Cutting a 10-site piece of the square lattice into fragments: lower bounds in the Hubbard model

The sites, with one orbital each, lie on a square grid:

 1   2       3
 4   5   6   7   8
     9  10

The 11 nearest-neighbour bonds are 1–2, 4–5–6–7–8, 9–10, 1–4, 2–5, 3–7, 5–9 and 6–10. The Hamiltonian is H = −t Σ hᵢⱼ + U Σ nᵢ↑nᵢ↓, where hᵢⱼ = Σσ (c†ᵢσ cⱼσ + h.c.) hops along a bond. Here t = 1 and U = 8, so energies are in units of t.

We bound E₀, the lowest energy of this finite lattice model with eight electrons, using interacting pieces of at most six sites.

Bounds are rounded outwards (lower ones down, upper ones up). Gaps and percentages come from the printed numbers.

From above, the best determinant found, with Sᶻ = 1, gives −4.742 and a Lanczos vector of spin 0 over 44,100 determinants gives E₀ ≤ −6.053, with a hopping energy of −7.74. For a lower bound, put xᵢ = nᵢ − 1 and qᵢ = xᵢ²/2. Since Σxᵢ = −2, the on-site terms equal 8Σqᵢ − 8, and any multiple μ(Σxᵢ + 2) can be subtracted. If H is cut into pieces, E₀ is at least the sum of their lowest eigenvalues, each taken over all electron numbers N and spins S (Anderson's bound).

Start with the squares with linking pieces. A linking piece is a bond that those rings miss, with its neighbours if that makes at most six. Each term is shared equally among those of the three pieces that contain it. Here μ = −3, which leaves a constant of −2.

piece | how many | N, S | energy ≥
−(h₁₂ + h₁₄ + h₂₅ + h₄₅) + 8(q₁ + q₂ + q₄) + (8/3)q₅ + 3(x₁ + x₂ + x₄) + x₅ | 1 | 3, 1/2 | −1.689
−(h₃₇ + h₆₇ + h₇₈) − (1/2)(h₅₆ + h₆,₁₀) + 8(q₃ + q₇ + q₈) + (8/3)q₅ + 4(q₆ + q₁₀) + 3(x₃ + x₇ + x₈) + x₅ + (3/2)(x₆ + x₁₀) | 1 | 5, 3/2 | −1.680
−(1/2)(h₅₆ + h₆,₁₀) − (h₅₉ + h₉,₁₀) + (8/3)q₅ + 4(q₆ + q₁₀) + 8q₉ + x₅ + (3/2)(x₆ + x₁₀) + 3x₉ | 1 | 3, 1/2 | −1.437

So E₀ ≥ −2 − 1.689 − 1.680 − 1.437 = −6.806. The pieces' ground states disagree: ⟨h₅₆⟩ is 0.44 in {5, 6, 9, 10} but 0.72 in {3, 5, 6, 7, 8, 10} (the symmetry-averaged trial state has 0.59), and ⟨q₆⟩ is 0.036 in {5, 6, 9, 10} but 0.197 in {3, 5, 6, 7, 8, 10} (the trial state has 0.189). Moving a little of a term to the piece where it contributes the higher energy raises the sum.

The next table tunes the shares, then adds a free-electron piece that spans the whole graph (its minimum is −Σ|one-electron levels|), and then lets overlapping pieces trade terms Sᵢ·Sⱼ, xᵢxⱼ and longer hops that cancel in the sum. Each entry has its own tuned μ. A piece that lies inside a larger one is dropped.

pieces | how many | sites in each | equal | tuned | free piece | trades | gap/hopping energy | seconds
bonds | 11 | 2 | −11.035 | −10.813 | −9.294 | −9.294 | 42% | 0.5
stars (a site and its neighbours) | 8 | 3–5 | −8.366 | −7.464 | −7.464 | −7.368 | 17% | 1.9
connected triples | 17 | 3 | −9.365 | −8.807 | −8.486 | −8.126 | 27% | 2.5
squares with linking pieces | 3 | 4–6 | −6.797 | −6.491 | −6.491 | −6.459 | 5.2% | 4.3
connected sets of four | 24 | 4 | −8.965 | −6.619 | −6.619 | −6.587 | 6.9% | 9.1

For the squares with linking pieces, the three steps remove 41%, 0% and 4% of the equal shares' gap.

Here is a whole certificate on the squares with linking pieces, with the shares from the column “trades” rounded. Here μ = −2.94, which leaves a constant of −2.12. One piece is left with no terms. A piece's slack is its mean in the trial state less its bound.

piece | copies | N, S | energy ≥ | slack
−(h₁₂ + h₁₄ + h₂₅ + h₄₅) + 8(q₁ + q₂ + q₄) + 4.04q₅ + 2.94(x₁ + x₂ + x₄) + 1.5x₅ | 1 | 3, 1/2 | −1.516 | 0.163
−(h₃₇ + h₆₇ + h₇₈) − 0.19h₅₆ + 0.03h₅,₁₀ − 0.14h₆,₁₀ + 8(q₃ + q₇ + q₈) + 4.29q₆ + 0.25q₁₀ + 2.94(x₃ + x₇ + x₈) + 0.13x₅ + 1.77x₆ + 0.24x₁₀ + 0.25x₅x₆ + 0.04x₅x₁₀ + 0.37x₆x₁₀ + 0.13S₅·S₆ + 0.02S₅·S₁₀ + 0.15S₆·S₁₀ | 1 | 4, 0 | −1.479 | 0.078
−0.81h₅₆ − (h₅₉ + h₉,₁₀) − 0.03h₅,₁₀ − 0.86h₆,₁₀ + 3.96q₅ + 3.71q₆ + 8q₉ + 7.75q₁₀ + 1.31x₅ + 1.17x₆ + 2.94x₉ + 2.7x₁₀ − 0.25x₅x₆ − 0.04x₅x₁₀ − 0.37x₆x₁₀ − 0.13S₅·S₆ − 0.02S₅·S₁₀ − 0.15S₆·S₁₀ | 1 | 3, 1/2 | −1.351 | 0.170

So E₀ ≥ −2.12 − 1.516 − 1.479 − 1.351 = −6.466. The slacks add up to 0.411, which is this certificate's gap up to rounding, and 41% of that lies in the piece on {5, 6, 9, 10}. The best entry in the table of all the cuts gives −6.459 ≤ E₀ ≤ −6.053.